Frustrated array of π junctions at offset charge 1/2 on the cross-linked ladder: moment bootstrap

On the infinite cross-linked ladder (two legs, with both diagonals in every square), each site has a phase θ and an integer charge n = −i∂/∂θ. A site has 2 leg bonds, 1 rung bond and 2 diagonal bonds. With ν = n − 1/2 and θ_ij = θ_i − θ_j,
H = ½ Σ ν_i² + Σ_leg cos θ_ij + ½ Σ_rung cos θ_ij + ½ Σ_diagonal cos θ_ij.
Bound the ground-state energy per site, e.

Bounds and proved ranges are rounded outwards (lower ends down, upper ends up). Gaps come from the rounded bounds.

A first lower bound is an uncertainty relation. Let C + iS = −Σ_leg exp i(θ − θ_j) − ½ exp i(θ − θ_rung) − ½ Σ_diagonal exp i(θ − θ_j) around a site, so that C² + S² ≤ 49/4. For A = ν − i(1/3)S, A†A ≥ 0 reads ν² ≥ (1/3)C − (1/9)S². A site's energy is at least ½ν² − ½C ≥ (1/18)C² − (1/3)C − 49/72, so e ≥ −85/72. Using instead ν² ≥ 1/4 and C ≤ 7/2 gives −13/8.

Trial states give the upper bounds −0.5250 from a mean-field product with ⟨n⟩ = 0.50 and |⟨exp iθ⟩| = 0.82; −0.5459 from a product of clusters of 3 sites; −0.5440, −0.5649, −0.5692 and −0.5697 from matrix-product states of bond dimension 2, 4, 8 and 12.

The bootstrap works with the moments of a large periodic lattice's ground state, which stays a ground state when averaged over the space group, complex conjugation, the global phase and (θ, ν) → (−θ, −ν). Let 1 be a neighbour of site 0 across a leg bond, 2 be a neighbour across a rung bond and 3 be a neighbour across a diagonal bond, with a prime for another such neighbour, and average over the choices. Products are Weyl-ordered. Then
e = ½⟨ν²⟩ + ⟨cos(θ₀ − θ₁)⟩ + ¼⟨cos(θ₀ − θ₂)⟩ + ½⟨cos(θ₀ − θ₃)⟩.
Minimizing this under constraints that the ground state obeys gives a lower bound. For any operators O, the matrix ⟨O†O′⟩ is positive (positivity), and ⟨[H, O]⟩ = 0 (stationarity). As no O can lower the energy, the matrix G(O, O′) = ½⟨O†[H, O′] + O′†[H, O]⟩ is positive too (stability). For example,
⟨[H, ν₀ exp i(θ₀ − θ₁)]⟩ = 1/2 + ½⟨cos(θ₁ − θ₁′)⟩ + ¼⟨cos(θ₁ − θ₂)⟩ + ½⟨cos(θ₁ − θ₃)⟩ − ⟨ν₀ν₁ cos(θ₀ − θ₁)⟩ + ⟨ν₀² cos(θ₀ − θ₁)⟩ − ½⟨cos(2θ₀ − 2θ₁)⟩ − ½⟨cos(2θ₀ − θ₁ − θ₁′)⟩ − ¼⟨cos(2θ₀ − θ₁ − θ₂)⟩ − ½⟨cos(2θ₀ − θ₁ − θ₃)⟩ = 0
⟨[H, ν₀ exp i(θ₀ − θ₂)]⟩ = 1/4 + ⟨cos(θ₁ − θ₂)⟩ + ½⟨cos(θ₂ − θ₃)⟩ − ⟨ν₀ν₂ cos(θ₀ − θ₂)⟩ + ⟨ν₀² cos(θ₀ − θ₂)⟩ − ¼⟨cos(2θ₀ − 2θ₂)⟩ − ⟨cos(2θ₀ − θ₁ − θ₂)⟩ − ½⟨cos(2θ₀ − θ₂ − θ₃)⟩ = 0
G(ν, ν) = −⟨cos(θ₀ − θ₁)⟩ − ¼⟨cos(θ₀ − θ₂)⟩ − ½⟨cos(θ₀ − θ₃)⟩
G(exp(iθ), exp(iθ)) = 1/2
G(ν exp(iθ), ν exp(iθ)) = 1/8 + (3/2)⟨ν²⟩ − ⟨cos(θ₀ − θ₁)⟩ − ¼⟨cos(θ₀ − θ₂)⟩ − ½⟨cos(θ₀ − θ₃)⟩
G(exp(iθ), ν exp(iθ)) = 1/4 + ⟨ν²⟩

The first rung is positivity for the operators 1, ν₀, and ν_j and exp ±iθ_0j for the 5 neighbours j of site 0. Later rungs add stationarity and stability, which grow with the moments in use, and these groups of operators (not counting any that the first rung has):
phases (30 operators): exp iθ within seven steps
far (32 operators): ν and exp iθ_ij on bonds with an end within one step
two-step (28 operators): exp iθ_ik for two-step paths ijk that contain site 0
doubles (70 operators): exp 2iθ_ij on bonds at site 0, and exp ±i(θ_ji + θ_jk) for paths ijk that contain site 0
kicks (32 operators): exp iθ_i times 1, ν_i, ν_j or exp iθ_ij on the same bonds
currents (20 operators): ν_i exp ±iθ_ij there
integers: ⟨O†N(N − 1)O′⟩ is positive for phase factors O, as N = n₀ or n₀ + n_j is a whole number
Each dual certificate is checked in interval arithmetic. Its residual is controlled by a priori bounds from ⟨ν²⟩ ≤ 3.8, which holds because e is at most the energy of n = 0.

Each row keeps the earlier constraints. Where there was a choice, the first column shows the gap that each candidate would leave, and the best was taken. Gaps to −0.5697 are relative to the best trial state's gain over the state n = 0, which is 1/8 + 0.5697 = 0.6947.
gap if added | added | moments | largest matrix | e ≥ | gap | seconds (other candidates excluded)
– | first rung | 20 | 17 | −0.6812 | 16% | 0.02
phases 16%, far 14%, two-step 13%, doubles 7.5%, kicks 7.7%, currents 7.8%, integers 16%, stationarity 16%, stability 16% | doubles | 355 | 87 | −0.6218 | 7.5% | 0.2
phases 7.5%, far 5.3%, two-step 5.8%, kicks 7.3%, currents 5.2%, integers 7.5%, stationarity 7.5%, stability 7.5% | currents | 415 | 107 | −0.6060 | 5.2% | 0.5
phases 5.2%, far 3.3%, two-step 4.1%, kicks 5.2%, integers 5.2%, stationarity 5.2%, stability 4.7% | far | 567 | 139 | −0.5924 | 3.3% | 1
phases 3.3%, two-step 3.2%, kicks 3.3%, integers 3.3%, stationarity 3.2%, stability 2.9% | stability | 1263 | 139 | −0.5895 | 2.9% | 5
phases 2.9%, two-step 2.7%, kicks 2.9%, integers 2.9%, stationarity 2.6% | stationarity | 1263 | 139 | −0.5881 | 2.6% | 5
phases 2.6%, two-step 2.5%, kicks 2.6%, integers 2.6% | two-step | 1332 | 155 | −0.5874 | 2.5% | 6
phases 2.5%, kicks 2.5%, integers 2.5% | phases | 1352 | 155 | −0.5874 | 2.5% | 6
kicks 2.4%, integers 2.5% | kicks | 1714 | 155 | −0.5865 | 2.4% | 9
– | integers | 1934 | 155 | −0.5865 | 2.4% | 17
The last rung has 159 stationarity equations. Its gap is 3.3% without doubles, 3.2% without currents, 2.8% without stability, 2.6% without stationarity, 2.6% without far, 2.6% without two-step, 2.5% without kicks, 2.5% without phases and still 2.4% without integers.

Some optimal moments of the first and last rungs follow. They are uncertified, and quantities at an optimum use their unrounded values. Extremizing a moment on the last rung, with the energy held below the best trial state's, proves a range for it. A dash marks a first-rung moment that isn't in e, or a range that wasn't calculated.
moment | first rung | last rung | proved range
⟨ν²⟩ | 0.44 | 0.60 | 0.54 to 0.67
⟨cos(θ₀ − θ₁)⟩ | −0.726 | −0.711 | −0.727 to −0.671
⟨cos(θ₀ − θ₂)⟩ | 0.62 | 0.64 | 0.53 to 0.67
⟨cos(θ₀ − θ₃)⟩ | −0.660 | −0.666 | –
⟨ν₀ν₁⟩ | – | −0.160 | –
⟨cos(2θ₀ − 2θ₁)⟩ | – | 0.261 | –
At the last optimum, G(exp(iθ), ν exp(iθ))² ≤ G(exp(iθ), exp(iθ)) G(ν exp(iθ), ν exp(iθ)) reads 0.846² ≤ 0.500 × 1.90. In all, −0.5865 ≤ e ≤ −0.5697. Fitted to the last rung's moments, the operator A ≈ ν₀ + 0.6i Σ_leg sin θ_0j + 0.0021i Σ_rung sin θ_0j + 0.35i Σ_diagonal sin θ_0j + 0.097i Σ_leg sin 2θ_0j + 0.025i Σ_rung sin 2θ_0j + 0.063i Σ_diagonal sin 2θ_0j has ⟨A†A⟩ = 0.016 before rounding, against 0.60 for its first term alone, so its square is a nearly tight constraint.

With doubles, currents, far, stability and stationarity added, at other Josephson couplings:
factor | e ≥ | trial state's e | ⟨ν²⟩
1/4 | −0.047 | 0.005 | 0.03 to 0.35
1/2 | −0.186 | −0.157 | 0.19 to 0.48
2 | −1.533 | −1.500 | 0.85 to 1.01
4 | −3.605 | −3.571 | 1.31 to 1.43